The mixture A₃B in a three-dimensional trap, with Gaussian forces

Three bosons A of mass 3 and one particle B of mass 4 move in ℝ³, each with p²/2m + ½mx² (ħ = ω = 1). A pair at distance r has V = 0 for AA and V = 2 exp(−r²) for AB. E is the ground-state energy.

Bounds, including those on the pairs' levels, are rounded outwards (lower ones down, upper ones up). The gap and percentages come from the printed numbers.

The total mass is 9 + 4 = 13. Post's identity makes H − 3/2 a sum of pair terms ½wp² + ½kr² + V, with k = mm′/13 and w = (m + m′)²/(13mm′). Bazley's projection certifies their levels.
pair | number | k | w | √(wk) | first order | level ≥
AA | 3 | 9/13 | 4/13 | 0.46154 | 0.6923 + 0 | 0.6923
AB | 3 | 12/13 | 49/156 | 0.53846 | 0.8077 + 1.0039 | 1.5840
So E ≥ 1.5 + 3 × 0.6923 + 3 × 1.5840 = 8.3289.

The internal kinetic energy of A₃ can be reshared, since any normalized mix of pᵢ − P/N, pⱼ − P′/N′ and two species' relative momentum is conjugate to r, with P and P′ their total momenta. A share s from N bosons of total mass M gives like pairs w = 4s/M, and n unlike pairs √w = Σ√(s(N − 1)²/Mn) + √((M + M′)²/13MM′n). A gives 0.87 (was 9/13) to AA and 0.13 (was 4/13) to AB (0.18 s to optimize).
pair | w, rounded down | √(wk) | first order | level ≥
AA | 0.87 × 4/9 ≥ 0.38666 | 0.51739 | 0.7761 + 0 | 0.7760
AB | [√(0.13 × 4/27) + √(13/108)]² ≥ 0.23592 | 0.46666 | 0.7000 + 1.0826 | 1.5204
Now E ≥ 1.5 + 3 × 0.7760 + 3 × 1.5204 = 8.3892.

From above take exp(−½Σar²), with a = 0.73 for AA and 0.45 for AB. A pair has ⟨r²⟩ = (3/2)R and ⟨exp(−r²)⟩ = (1 + R)^(−3/2), where R is its resistance in a network of conductances a. Modes within A have stiffness 3 × 0.73 + 1 × 0.45 = 2.64. Energies are rounded up.
pair | R | (3/4)a(1/m + 1/m′) | (3/4)kR | ⟨V⟩ | all such pairs
AA | 2/2.64 ≈ 0.7576 | 0.3650 | 0.3934 | 0 | 2.2752
AB | (2/3)/2.64 + 1/1.350 ≈ 0.9933 | 0.1969 | 0.6877 | 0.7107 | 4.7859
With the centre of mass, E ≤ 8.5611.

So 8.3892 ≤ E ≤ 8.5611. The gap 0.1719 is 8.1% of the trial state's Σ|⟨V⟩| = 2.13, and resharing closed 26% of Post's. Gaussians of the unrounded widths overshoot the reshared levels by totals of 0.0006 for AA and 0.1684 for AB, leaving 0.0029 for the trial state's extra kinetic energy and rounding.

Changing only AB gives:
V for AB | A's share to AB | Post | reshared | upper
−2 exp(−r²) | 0.56 | 2.480 | 2.614 | 2.632
exp(−r²) | 0.18 | 7.337 | 7.367 | 7.395
4 exp(−r²) | 0.15 | 9.548 | 9.596 | 10.366